Delsarte–Yudin bounds for 27 particles on the sphere S³ with the flat-topped repulsion exp(−(r/1.5)³)

N = 27 classical particles lie on the unit sphere in ℝ⁴, and r is the chord between two. The energy E sums exp(−(r/1.5)³) over all 351 pairs, and E₀ is its minimum. Particles may coincide.

Bounds, including those on the energy's second difference in N, are rounded outwards (lower ones down, upper ones up). Gaps and the slack on the trial come from the printed bounds, and shares of the slack are rounded so that they add up.

Write exp(−(r/1.5)³) as f(t), with t = x·y = 1 − r²/2. The zonal polynomials of S³ are P₁ = t, P₂ = (4t² − 1)/3, P₃ = 2t³ − t, P₄ = (16t⁴ − 12t² + 1)/5, P₅ = (16t⁵ − 16t³ + 3t)/3, … By the addition theorem, each structure factor S_k = 1 + (2/27) Σ_pairs P_k(t) is a sum of squares. For h = Σ c_k P_k,
E = 364.5 c₀ − 13.5 h(1) + Σ_pairs (f − h) + 13.5 Σ_(k≥1) c_k S_k,
so E₀ ≥ 364.5 c₀ − 13.5 h(1) if h ≤ f and c₁, c₂, … ≥ 0. Numerically f = 0.473 + 0.507 P₁ + 0.106 P₂ − 0.0437 P₃ − 0.0291 P₄ − 0.00821 P₅ − 0.00226 P₆ + … The negative P₃ term rules out h = f.

Linear programs find h, and interval arithmetic proves h ≤ f. The dual optimum (uncertified) gives a particle w partners at each contact point t, and its first negative S_k shows the least degree worth trying next.
degree | t (w) with w ≥ 0.01 | f(t) | lower bound | next S_k ≤ −0.002 (k ≤ 20) | seconds
1 | −0.038 (26) | 0.412 | 144.59 | S₂ = −7.6 | 0.09
2 | −0.25 (21.6), 1 (4.4) | 0.31, 1 | 149.793 | – | 0.09

The best of 300 descents puts the particles on 5 sites, to within r = 0.02: 2 sites holding 6 and 3 sites holding 5. Pairs of sites lie at t = −0.313 (×1), −0.260 (×6), −0.205 (×3). Its S_k start 0.0052, 0.12, 10, 6.7, 1.8, 6.1. Its verified energy gives 149.793 ≤ E₀ ≤ 149.981. Random positions average 166.20, so the correlation energy (the amount that the upper bound saves) is 16.22. Relative to the correlation energy, the gap is 33% at degree 1 and 1.2% at 2.

A short certificate is exactly
h = 0.44799 + 0.4822 P₁ + 0.0698 P₂,
with h ≤ f proved on 22 subintervals. It has h(1) = 0.99999 against f(1) = 1, so E₀ ≥ 149.792. Its slack on the trial is 0.189. From unrounded values, the S_k supply 78.5% of that, including S₁ (18.1%) and S₂ (60.4%). The table shares out the rest, assigning the trial's pairs to the nearest local minimum of f − h.
t | P₁, P₂ | f | h | pairs | share of slack
−0.25 | −0.25, −0.25 | 0.30999 | 0.30999 | 291 | 21.2%
1 | 1, 1 | 1.00000 | 0.99999 | 60 | 0.3%

The same h gives E₀ ≥ 0.223995N² − 0.499995N for every N.
N | lower | trial's sites × occupancy | upper
25 | 127.497000 | 5×5 | 127.497601
26 | 138.420 | 1×6 + 4×5 | 138.552
27 | 149.792 | 2×6 + 3×5 | 149.981
28 | 161.612 | 3×6 + 2×5 | 161.793
29 | 173.879 | 4×6 + 1×5 | 173.997
With the best bounds for 27, this puts E₀(28) − 2E₀(27) + E₀(26) between 0.07 and 0.76.

Must particles come close? If all pairs have r ≥ r₀, h ≤ f is only needed there, and degree 20 gives E ≥ 149.840 for r₀ = 0.05, E ≥ 149.975 for r₀ = 0.1 and E ≥ 150.624 for r₀ = 0.2. The last exceeds the upper bound, so every ground state has a pair with r < 0.2.